Closed-form bounds for a C₁₃H₁₃ radical with one hexagon in the Hubbard model

The molecule is C₁₃H₁₃, with the SMILES [CH2]C(=C)C1=CC(=CC=C)C=CC1=C. Its 13 carbons, numbered in that order, have one π orbital each, and the 13 bonds are 1–2–3, 4–5–6–7–8–9, 10–11–12–13, 2–4, 4–12 and 6–10. The Hamiltonian is H = −t Σ hᵢⱼ + U Σ nᵢ↑nᵢ↓, where hᵢⱼ = Σσ (c†ᵢσ cⱼσ + h.c.) hops along a bond. Here t = 1 and U = 12, so energies are in units of t.

We bracket E₀, the lowest energy of this finite lattice model with 13 π electrons, from the bond graph and its spectrum. Working figures are rounded, while bounds come from interval arithmetic.

Bounds are rounded outwards (lower ones down, upper ones up), and working figures to the nearest. Gaps and percentages come from the printed bounds.

The graph is bipartite, with the seven atoms 1, 3, 4, 6, 8, 11 and 13 on one sublattice and six on the other, so by Lieb's theorem the ground state has spin 1/2. Its adjacency matrix A has one zero eigenvalue, and the others are ±x, where y = x² solves y⁶ − 13y⁵ + 61y⁴ − 129y³ + 123y² − 44y + 2 = 0. So x = 2.3205, 1.8040, 1.5080, 1.1432, 0.8525 and 0.2299. Dropping the repulsion gives E₀ ≥ −2Σx ≥ −15.717.

At half filling the repulsion equals 6Σ(nᵢ − 1)². Shared equally among each atom's bonds, it leaves 13 dimers, whose lowest states are singlets at w/2 − √(w²/4 + 4), with w the mean of 12/degree over the two ends.

degrees | bonds | w | energy ≥
1 and 2 | 1 | 9 | −0.4245
1 and 3 | 3 | 8 | −0.4722
2 and 2 | 2 | 6 | −0.6056
2 and 3 | 5 | 5 | −0.7016
3 and 3 | 2 | 4 | −0.8285

These add up to −8.2173. Give each atom all of its repulsion and half of each hop. Its d neighbours act as one orbital with hopping √d/2, so that star's lowest energy is 3 − √(9 + d). With four of degree 1, five of degree 2 and four of degree 3, E₀ ≥ −4×0.1623 − 5×0.3167 − 4×0.4642 = −4.0895.

Langer and Mattis's bound splits H − 39 by spin, into two copies of Tσ + 3Σsᵢ(nᵢσ − ½), where Tσ is one spin's hopping and sᵢ = 2nᵢ,−σ − 1 = ±1 is conserved. With s the diagonal matrix of those signs, each is at least −½tr√(A² + 9 − 3(As + sA)). Changing sign on one sublattice reverses only the last term, so by concavity it can be dropped:
E₀ ≥ 39 − tr√(A² + 9) ≈ 39 − 2(3.7927 + 3.5006 + 3.3577 + 3.2104 + 3.1188 + 3.0088) − 3 = −3.9780, and the certified bound is E₀ ≥ −3.979.

For upper bounds, let the two spins fill the negative levels of −A with opposite staggered potentials ±Δ. At Δ = 5.8, with ω = √(x² + Δ²), each eigenvalue ±x contributes −x²/ω to the hopping energy and Δ/ω to the total staggered moment.

x | eigenvalues | ω | x²/ω | Δ/ω
2.3205 | 2 | 6.2470 | 0.8620 | 0.9284
1.8040 | 2 | 6.0741 | 0.5358 | 0.9549
1.5080 | 2 | 5.9928 | 0.3795 | 0.9678
1.1432 | 2 | 5.9116 | 0.2211 | 0.9811
0.8525 | 2 | 5.8623 | 0.1240 | 0.9894
0.2299 | 2 | 5.8046 | 0.0091 | 0.9992
0.0000 | 1 | 5.8000 | 0.0000 | 1.0000

The hopping energy is −4.2630, and the moment per atom is m = 0.97243. Each atom's double occupancy is (1 − mᵢ²)/4, and uneven moments only lower the total, so this spin-density wave's repulsion is at most 39(1 − m²) ≈ 2.1208, and E₀ ≤ −2.142. A self-consistent unrestricted determinant reaches −2.147, with |n↑ − n↓| = 0.99 (1, 3, 9, 13), 0.97 (5, 7, 8, 10, 11) and 0.96 (2, 4, 6, 12) on the atoms in brackets.

A product of singlets puts the six-electron ground state on the hexagon {4, 5, 6, 10, 11, 12} (at most −1.3998) and the two-electron one on 2–3 and 8–9 (6 − √40 = −0.3246 each), and leaves one electron on each of atoms 1, 7 and 13. The other five bonds average to zero, so E₀ ≤ −2.048.

With the unrestricted determinant, −3.979 ≤ E₀ ≤ −2.147, a gap of 85% of that state's binding energy from separate atoms. Redoing the closed-form constructions at other U gives:

U | E₀ ≥ | ≤ spin-density wave | ≤ product of singlets | gap to the best of these
0.5 | −14.338 | −14.102 | −10.806 | 1.7%
1 | −13.165 | −12.514 | −9.724 | 5.2%
2 | −11.242 | −9.619 | −7.881 | 17%
4 | −8.516 | −5.929 | −5.325 | 44%
8 | −5.506 | −3.170 | −2.992 | 74%
16 | −3.088 | −1.614 | −1.552 | 91%